5 fermions (3 up, 2 down) with Coulomb and harmonic forces in 2D

In the 2D continuum (ħ = 1), 5 fermions (3 up, 2 down) have H = Σ pᵢ²/2 + Σ (−1/rᵢⱼ + rᵢⱼ²/10), with 10 pairs. Bound the lowest energy E at zero total momentum.

Final and intermediate bounds are rounded outwards (lower ones down, upper ones up), with their coefficients rounded in the safe direction. Gaps come from the printed numbers.

1. Hall and Post's identity. At zero total momentum Σ pᵢ² = Σ (pᵢ − pⱼ)²/5, so H is 2/5 of a sum over pairs of h = −∇² − 5/(2r) + r²/4. Total spin at least 1/2 makes at least 3·5·3/8 + 3/8 = 6 of the 10 pairs triplets on average, and those are odd in r. Odd levels lie higher, so that least number is the worst case.

2. A Coulomb envelope. Positive powers of r are convex in 1/r, so they lie above their tangents, and −∇² − g/r ≥ −g²/(2ℓ + 1)² at angular momentum ℓ.
Touching at r = 0.2, h ≥ −∇² + 0.03 − 2.504/r ≥ 0.03 − 2.504²/1 ≥ −6.241 for even pairs.
Touching at r = 1.3, h ≥ −∇² + 1.2675 − 3.5985/r ≥ 1.2675 − 3.5985²/9 ≥ −0.172 for odd pairs.
So E ≥ 1.6(−6.241) + 2.4(−0.172) ≥ −10.40.

3. Local energies. If φu > 0 and Q = r(h − ε)(φu)/φ ≥ 0, then h ≥ ε at that angular momentum, by Barta's inequality. The polynomial u is the series solution of Q = 0, cut off and rounded down.
Even pairs are lowest at ℓ = 0.
ε = −8.5, φ = exp(−2.7r − 0.12r²): Q = −ru″ − (1 − 5.4r − 0.48r²)u′ + (0.2 + 1.69r − 1.296r² + 0.1924r³)u.
Then u = 1 + 0.2r gives Q ≥ 2.81r − 0.862r² − 0.0668r³ + 0.0384r⁴ ≥ r(r − 3.4)²(0.194 + 0.0384r), term by term.
ε = −6.5, φ = exp(−2.7r − 0.12r²): Q = −ru″ − (1 − 5.4r − 0.48r²)u′ + (0.2 − 0.31r − 1.296r² + 0.1924r³)u.
Then u = 1 + 0.2r + 0.20r² gives Q ≥ 0.01r + 0.938r² + 0.0632r³ − 0.221r⁴ + 0.0384r⁵ ≥ r²(r − 3.7)²(0.0631 + 0.0384r), term by term.
ε = −6.23, φ = exp(−2.7r − 0.12r²): Q = −ru″ − (1 − 5.4r − 0.48r²)u′ + (0.2 − 0.58r − 1.296r² + 0.1924r³)u.
Then u = 1 + 0.2r + 0.135r² + 0.0187r³ gives Q ≥ 0.0007r² + 0.2911r³ − 0.1204r⁴ + 0.001738r⁵ + 0.003597r⁶ ≥ r³(r − 3.2)²(0.0247 + 0.003597r), term by term.
Odd pairs are lowest at ℓ = 1.
ε = 0.08, φ = r·exp(−1.1r − 0.12r²): Q = −ru″ − (3 − 2.2r − 0.48r²)u′ + (0.8 − 0.33r − 0.528r² + 0.1924r³)u.
Then u = 1 + 0.26r gives Q ≥ 0.02 + 0.45r − 0.489r² + 0.0551r³ + 0.0500r⁴ ≥ r(r − 1.48)²(0.2031 + 0.0500r), term by term.
ε = 0.14, φ = r·exp(−1.4r − 0.12r²): Q = −ru″ − (3 − 2.8r − 0.48r²)u′ + (1.7 − 1.14r − 0.672r² + 0.1924r³)u.
Then u = 1 + 0.5666r + 0.1762r² gives Q ≥ 0.0002 + 0.0001r + 0.24030r² − 0.22008r³ − 0.0093926r⁴ + 0.033900r⁵ ≥ r²(r − 1.57)²(0.09705 + 0.033900r), term by term.
The first polynomials give E ≥ 1.6(−8.5) + 2.4·0.08 ≥ −13.41, and the last E ≥ 1.6(−6.23) + 2.4·0.14 ≥ −9.64.

4. A trial state. Fill the unit oscillator's orbitals, labelled by right and left circular quanta: (0,0) (1,0) (0,1) for spin up; (0,0) (1,0) for spin down. The pair distribution follows from the form factors ⟨a|e^(ik·r)|b⟩, quoted without e^(−x/2), where x = k²/2. Each mode contributes the Laguerre polynomial Lₙ(y) on the diagonal, and the squared modulus (m!/n!)y^(n−m)[Lₘ^(n−m)(y)]² between m < n quanta, with y = x/2. The squared form factors between different orbitals are x/2 for (0,0)(1,0), (0,0)(0,1); x²/4 for (1,0)(0,1).
The diagonal form factors sum to 5 − 3x/2, whose square is 25 − 15x + 9x²/4.
Exchange removes the sum of all squared moduli, 3 + x² (spin up) and 2 + x²/4 (spin down).
Halving the rest, Σ⟨e^(ik·rᵢⱼ)⟩ = (10 − 15x/2 + x²/2)e^(−x). By Fourier transformation, xʲe^(−x) adds to ⟨rˢ⟩ the Gaussian's value times (−s/2)(1 − s/2)…(j − 1 − s/2).
In Σ⟨1/rᵢⱼ⟩ the powers of x count as 1, 1/2, 3/4 times √(π/2), which gives (10 − 15/4 + 3/8)·√(π/2) ≥ 8.3032.
In Σ⟨rᵢⱼ²⟩ the powers of x count as 1, −1, 0 times 2, which gives (10 + 15/2)·2 = 35.
No particle can lose a quantum, so the centre of mass is in its ground state, and the relative motion has the oscillator energy 3 + 4 = 7, half of it kinetic.

5. The upper bound. Stretching that state by t gives ⟨H⟩ ≤ 7/(2t²) − 8.3032/t + 7t²/2. At t = 0.67, E ≤ −3.02.

Result: −9.64 ≤ E ≤ −3.02. Relative to the trial state's kinetic energy, (7/2)/0.67² ≈ 7.80, the gaps are 94.6% (Coulomb envelope), 133% (first polynomial) and 84.9% (last polynomial). The pair's numerical solution, which guided each ε, would give −9.48 (uncertified).

Second case. 5 fermions (3 up, 2 down) have H = Σ pᵢ²/2 + Σ (−1/rᵢⱼ + rᵢⱼ²/2), with 10 pairs.

1. Hall and Post's identity. At zero total momentum Σ pᵢ² = Σ (pᵢ − pⱼ)²/5, so H is 2/5 of a sum over pairs of h = −∇² − 5/(2r) + 5r²/4. Total spin at least 1/2 makes at least 3·5·3/8 + 3/8 = 6 of the 10 pairs triplets on average, and those are odd in r.

2. A Coulomb envelope.
Touching at r = 0.2, h ≥ −∇² + 0.15 − 2.52/r ≥ 0.15 − 2.52²/1 ≥ −6.201 for even pairs.
Touching at r = 1, h ≥ −∇² + 3.75 − 5/r ≥ 3.75 − 5²/9 ≥ 0.972 for odd pairs.
So E ≥ 1.6(−6.201) + 2.4·0.972 ≥ −7.59.

3. Local energies.
Even pairs are lowest at ℓ = 0.
ε = −7.6, φ = exp(−2.7r − 0.27r²): Q = −ru″ − (1 − 5.4r − 1.08r²)u′ + (0.2 + 1.39r − 2.916r² + 0.9584r³)u.
Then u = 1 + 0.2r gives Q ≥ 2.51r − 2.43r² + 0.375r³ + 0.191r⁴ ≥ r(r − 1.51)²(0.9518 + 0.191r), term by term.
ε = −6.02, φ = exp(−2.8r − 0.27r²): Q = −ru″ − (1 − 5.6r − 1.08r²)u′ + (0.3 − 0.74r − 3.024r² + 0.9584r³)u.
Then u = 1 + 0.3r + 0.257r² gives Q ≥ 0.002r + 0.0335r² + 0.4161r³ − 0.4897r⁴ + 0.2463r⁵ ≥ 0, as 0.4897² ≤ 4·0.4161·0.2463.
Odd pairs are lowest at ℓ = 1.
ε = 1.68, φ = r·exp(−0.87r − 0.44r²): Q = −ru″ − (3 − 1.74r − 1.76r²)u′ + (0.11 + 1.0831r − 1.5312r² + 0.4756r³)u.
Then u = 1 + 0.0366r gives Q ≥ 0.0002 + 1.150r − 1.428r² + 0.4195r³ + 0.01740r⁴ ≥ r(r − 1.553)²(0.47354 + 0.01740r), term by term.
ε = 1.876, φ = r·exp(−1.3r − 0.44r²): Q = −ru″ − (3 − 2.6r − 1.76r²)u′ + (1.4 − 0.046r − 2.288r² + 0.4756r³)u.
Then u = 1 + 0.4666r + 0.2275r² gives Q ≥ 0.0002 + 0.0004r + 0.013252r² + 0.19835r³ − 0.29861r⁴ + 0.10819r⁵ ≥ r²(r − 1.41)²(0.006485 + 0.10819r), term by term.
The first polynomials give E ≥ 1.6(−7.6) + 2.4·1.68 ≥ −8.13, and the last E ≥ 1.6(−6.02) + 2.4·1.876 ≥ −5.13.

4. A trial state. As in the last case.

5. The upper bound. Stretching that state by t gives ⟨H⟩ ≤ 7/(2t²) − 8.3032/t + 35t²/2. At t = 0.52, E ≤ 1.71.

Result: −5.13 ≤ E ≤ 1.71. Relative to the trial state's kinetic energy, (7/2)/0.52² ≈ 12.9, the gaps are 72.1% (Coulomb envelope), 76.3% (first polynomial) and 53.0% (last polynomial). The pair's numerical solution would give −5.02 (uncertified).